A stack of six layers of electrons and holes

Fermions with the Coulomb interaction fill parallel planes, each with density 1/(πr_s²) and a neutralizing background in that plane, with no tunnelling. In Hartree units, we bound the ground-state energy per particle, ε, for d = 20, 50 and 100.

Layer | Height z | Charge | r_s | Flavours | Principal masses
1 | 0 | −1 | 30 | 2 | 1
2 | d | 1 | 30 | 2 | 1
3 | 2d | −1 | 30 | 4 | 1
4 | 3d | 1 | 60 | 2 | 0.5
5 | 4d | 1 | 30 | 4 | 5, 25
6 | 5d | 1 | 50 | 2 | 1

Bounds on ε are rounded outwards (lower ones down, upper ones up). Gaps and the trial's gain come from the printed numbers.

A layer with ν flavours has kinetic energy at least t = 1/(ν m r_s²), and its Fermi sea has the exchange energy −8/(3π√ν r_s), with m the masses' geometric mean and exchange reduced by the ellipse. From above, each layer is independently a sea, a polarized sea or a crystal (a polarized determinant of Gaussians on a triangular lattice). Let x be its share of the particles.

Layer | Share x | t | Exchange | Best state | Kinetic | Potential
1 | 100/461 | 0.0005556 | −0.0200 | crystal | 0.00308 | −0.03426
2 | 100/461 | 0.0005556 | −0.0200 | crystal | 0.00308 | −0.03426
3 | 100/461 | 0.0002778 | −0.0141 | crystal | 0.00308 | −0.03426
4 | 25/461 | 0.0002778 | −0.0100 | crystal | 0.00154 | −0.01713
5 | 100/461 | 0.0000248 | −0.0136 | crystal | 0.000961 | −0.03592
6 | 36/461 | 0.0002000 | −0.0120 | crystal | 0.00131 | −0.02082
So Σxt = 0.000337 and ε ≤ −0.0302.

From below (Onsager, Lieb–Narnhofer), smear each charge of layer i, and its background, over a ball of radius Rᵢ, and let zᵢⱼ be the layers' distances. By Newton's theorem that can only lower repulsion, and leaves attraction alone if Rᵢ + Rⱼ ≤ zᵢⱼ. The smeared energy is positive, once the self-energies 3x/(5R) are added. A sheet's potential is −2πn|z|, so unsmearing the backgrounds costs xᵢ⟨|zᵢⱼ + h − h′| − zᵢⱼ⟩/r_s,j² for each ordered pair of layers, h and h′ being heights in their balls. Within a layer that's 18xR/(35r_s²). For hollow shells 3/5 and 18/35 become 1/2 and 2/3.

d = 20 | 1 | 2 | 3 | 4 | 5 | 6
R | 11 | 9 | 11 | 9 | 28.4 | 32.5
R/r_s | 0.37 | 0.30 | 0.37 | 0.15 | 0.95 | 0.65
self-energy | 0.011832 | 0.014461 | 0.011832 | 0.003615 | 0.004583 | 0.001442
own background | 0.001363 | 0.001116 | 0.001363 | 0.000070 | 0.003520 | 0.000522
Opposite charges about touch for 1–2 (11 + 9 ≤ 20), 2–3 (9 + 11 ≤ 20), 3–4 (11 + 9 ≤ 20) and 3–5 (11 + 28.4 ≤ 40). The overlap 5–6 (28.4 + 32.5 > 20) costs 0.000519 and 4–5 (9 + 28.4 > 20) costs 0.000067. The remaining overlap 4–6 costs less than 0.000001. So ε ≥ 0.000337 − 0.047765 − 0.007954 − 0.000587, which certifies −0.0560.

d = 50 | 1 | 2 | 3 | 4 | 5 | 6
R | 26 | 24 | 26 | 24 | 32 | 47
R/r_s | 0.87 | 0.80 | 0.87 | 0.40 | 1.1 | 0.94
self-energy | 0.005006 | 0.005423 | 0.005006 | 0.001356 | 0.004067 | 0.000997
own background | 0.003223 | 0.002975 | 0.003223 | 0.000186 | 0.003967 | 0.000755
Opposite charges about touch for 1–2 (26 + 24 ≤ 50), 2–3 (24 + 26 ≤ 50) and 3–4 (26 + 24 ≤ 50). The overlap 5–6 (32 + 47 > 50) costs 0.000045. The remaining overlap 4–5 costs less than 0.000001. So ε ≥ 0.000337 − 0.021855 − 0.014329 − 0.000046, which certifies −0.0359.

d = 100 | 1 | 2 | 3 | 4 | 5 | 6
R | 32 | 32 | 32 | 65 | 32 | 54
R/r_s | 1.1 | 1.1 | 1.1 | 1.1 | 1.1 | 1.1
self-energy | 0.004067 | 0.004067 | 0.004067 | 0.000501 | 0.004067 | 0.000868
own background | 0.003967 | 0.003967 | 0.003967 | 0.000504 | 0.003967 | 0.000867
No two layers' balls overlap. So ε ≥ 0.000337 − 0.017637 − 0.017239, which certifies −0.0346.

ε ≥ | d = 20 | d = 50 | d = 100
equal shells | −0.0564 (R = 10) | −0.0366 (R = 25) | −0.0364 (R = 27)
unequal shells | −0.0507 | −0.0363 | −0.0360
unequal balls | −0.0560 | −0.0359 | −0.0346
best gap/0.0305, the trial's gain over Σxt | 67% | 19% | 14%